SU(2) electrons at fillings 1/2, 3/5 and 11/10 of the n = 2 Landau level, in an inversion layer

Electrons with two degenerate flavours on the infinite plane are confined to the n = 2 Landau level, with ν particles per flux quantum. Lengths are in magnetic lengths ℓ, and energies in e²/ℓ. The Coulomb law is averaged over a frozen Fang–Howard profile of density ∝ z² exp(−z/0.6). The pair potential v(r) has the transform v̂(k) = (2π/k)(8 + 5.4k + 1.08k²)/(8(1 + 0.6k)³). The level's form factor is F = 1 − x + (1/8)x², with x = k². We bound ε, the least interaction energy per particle less the uniform mean field, over all flavour states, in this projected model.

Bounds are rounded outwards: lower ones and their terms down, and upper ones (the trial states' energies) up. Gaps and percentages come from the printed numbers.

The guiding centres Rⱼ have a structure factor s = ⟨|Σⱼ exp(ik·Rⱼ)|²⟩/N ≥ 0, averaged over angles and without the mean density's peak. Write x = k² and [f] = ∫s f exp(−x/2) dx. A particle has on average aₘ = 2ν − 2(−1)ᵐ + [Lₘ] ≥ 0 partners of relative angular momentum m, with Laguerre's Lₘ(x). Swapping a pair's flavours gives −(−1)ᵐ, so the SU(2) generators' structure factor, also nonnegative, has moments [Lₘ]′ = 3 − (3/2)aₘ for even m and −3 + (1/2)aₘ for odd m. Pairs of holes can't be negative in number either, so aₘ ≥ 12 − 12/ν for odd m and 4 − 4/ν for even m. With U = (1 − x + (1/8)x²)² v̂/(4π), ε = ε₀ + [U]/2, where ε₀ = −½∫U exp(−x/2) dx = −0.225839, rounded down. Since s ≥ 0, any W ≤ U has [W] ≤ [U], and any Y ≥ 0 has [Y] ≥ 0. A certificate is a W whose moment the constraints bound from below. Interval arithmetic proves each inequality for all x > 0.

ν = 1/2.
W = 0.008835L₀ − 0.000005L₁ + 0.005545L₂ + 0.00842L₄ + 0.00157L₅ = 0.024365 − 0.052615x + 0.071765x²/2 − 0.04938x³/6 + 0.01627x⁴/24 − 0.00157x⁵/120 ≤ U
Y = 0.00001L₀ − 0.00001L₁ + 0.00001L₂ = 0.00001 − 0.00001x + 0.00001x²/2 ≥ 0

x | 0.5 | 1.2 | 2.4 | 4 | 7.5 | 9.6 | 17
U | 0.1067 | 0.0001 | 0.0492 | 0.0679 | 0.0108 | 0.2583 | 7.121
W | 0.0060 | 0.00005 | 0.0125 | 0.0215 | 0.0106 | 0.2359 | 7.110
Y | 6×10⁻⁶ | 5×10⁻⁶ | 0.00001 | 0.0001 | 0.0002 | 0.0004 | 0.0013

So [W] − [Y]′ = 0.04238 − 0.04873ν + 0.00885a₀ + 0.00556a₂ + 0.00842a₄ + 0.00157a₅, and ε ≥ −0.22584 + 0.00900 = −0.21684.

ν = 3/5.
W = 0.00845L₀ + 0.0054L₂ + 0.0082L₄ + 0.0014L₅ = 0.02345 − 0.0506x + 0.0686x²/2 − 0.0468x³/6 + 0.0152x⁴/24 − 0.0014x⁵/120 ≤ U
Y = 0.0001L₀ ≥ 0

x | 0.5 | 1.2 | 2.4 | 4 | 7.4 | 9.6 | 18.4
U | 0.1067 | 0.0001 | 0.0492 | 0.0679 | 0.0077 | 0.2583 | 10.12
W | 0.0058 | −0.0001 | 0.0118 | 0.0208 | 0.0068 | 0.2258 | 10.10
Y | 0.0001 | 0.0001 | 0.0001 | 0.0001 | 0.0001 | 0.0001 | 0.0001

So [W] − [Y]′ = 0.041 − 0.0469ν + 0.0086a₀ + 0.0054a₂ + 0.0082a₄ + 0.0014a₅, and ε ≥ −0.22584 + 0.00643 = −0.21941.

ν = 11/10.
W = 0.0051L₀ + 0.0034L₂ + 0.0052L₄ + 0.0001L₇ = 0.0138 − 0.0283x + 0.0367x²/2 − 0.0243x³/6 + 0.0087x⁴/24 − 0.0021x⁵/120 + 0.0007x⁶/720 − 0.0001x⁷/5040 ≤ U

x | 0.5 | 1.2 | 1.3 | 2 | 5.3 | 6.8 | 10 | 15
U | 0.1067 | 0.0001 | 0.0014 | 0.0311 | 0.0327 | 0.00002 | 0.3571 | 3.956
W | 0.0038 | −0.00002 | 0.0001 | 0.0035 | 0.0084 | −0.0002 | 0.1646 | 2.796

So [W] ≥ 0.001930 + 0.0051(a₀ − 4/11) + 0.0034(a₂ − 4/11) + 0.0052(a₄ − 4/11) + 0.0001(a₇ − 12/11), and ε ≥ −0.225839 + 0.000965 = −0.224874.

Upper bounds come from Hartree–Fock states with full flavours and one partly filled. Uniform occupation f of a flavour gives its particles fε₀.

State | ν = 1/2 | ν = 3/5 | ν = 11/10
uniform occupation | −0.1129 | −0.1355 | −0.20736
stripes | −0.1990 (period 6.2) | −0.2037 (period 6.2) | −0.21843 (period 7.4)
triangular Wigner crystal | −0.1923 | −0.1993 (of holes) | −0.22102
triangular crystal of 2-particle bubbles | −0.1959 | −0.2052 (of holes) | −0.21635
triangular crystal of 3-particle bubbles | −0.1999 | −0.2063 (of holes) | –
triangular crystal of 4-particle bubbles | −0.1989 | −0.2015 (of holes) | –

Optimized lower bounds follow, first from the pair constraints up to a given m, and last with one group of them left out.

Constraints | ν = 1/2 | ν = 3/5 | ν = 11/10 | Time
s ≥ 0 alone | −0.2259 | −0.2259 | −0.22584 | –
m ≤ 1 | −0.2259 | −0.2259 | −0.22584 | 0.2 s
m ≤ 3 | −0.2259 | −0.2259 | −0.22584 | 0.2 s
m ≤ 5 | −0.2168 | −0.2192 | −0.22528 | 0.1 s
m ≤ 7 | −0.2168 | −0.2192 | −0.22485 | 0.1 s
m ≤ 11 | −0.2168 | −0.2192 | −0.22484 | 0.2 s
m ≤ 15 | −0.2167 | −0.2192 | −0.22484 | 0.4 s
m ≤ 19 | −0.2167 | −0.2192 | −0.22484 | 0.5 s
m ≤ 19 without aₘ ≥ 0 | −0.2259 | −0.2259 | −0.22484 | –
m ≤ 19 without the flavour channel | −0.2167 | −0.2192 | −0.22484 | –
m ≤ 19 without hole pairs | – | – | −0.22584 | –

With gaps relative to the best trial energy:
At ν = 1/2, −0.2167 ≤ ε ≤ −0.1999 (8.4%); at maximal polarization, the pair constraints of the one partly filled flavour give ε ≥ −0.2166.
At ν = 3/5, −0.2192 ≤ ε ≤ −0.2063 (6.3%); at maximal polarization, the pair constraints of the one partly filled flavour give ε ≥ −0.2179.
At ν = 11/10, −0.22484 ≤ ε ≤ −0.22102 (1.7%); at maximal polarization, the pair constraints of the one partly filled flavour give ε ≥ −0.22153.

The first amplitudes at the relaxations' optima are uncertified, and 0 means under 0.0005.

m | 0 | 1 | 2 | 3 | 4 | 5 | 6 | 7
pseudopotential Vₘ | 0.375 | 0.312 | 0.296 | 0.270 | 0.257 | 0.228 | 0.208 | 0.192
ν = 1/2: aₘ with pair constraints | 0 | 2.17 | 0 | 0.63 | 0 | 0 | 1.17 | 4.22
in the best trial state | 0 | 1.71 | 0 | 1.52 | 0 | 1.71 | 0 | 2.18
ν = 3/5: aₘ with pair constraints | 0 | 2.52 | 0 | 1.43 | 0 | 0 | 2.48 | 3.23
in the best trial state | 0 | 2.36 | 0 | 1.91 | 0 | 2.00 | 0 | 2.33
ν = 11/10: aₘ with pair constraints | 0.36 | 4.04 | 0.36 | 3.94 | 0.36 | 2.88 | 2.84 | 1.09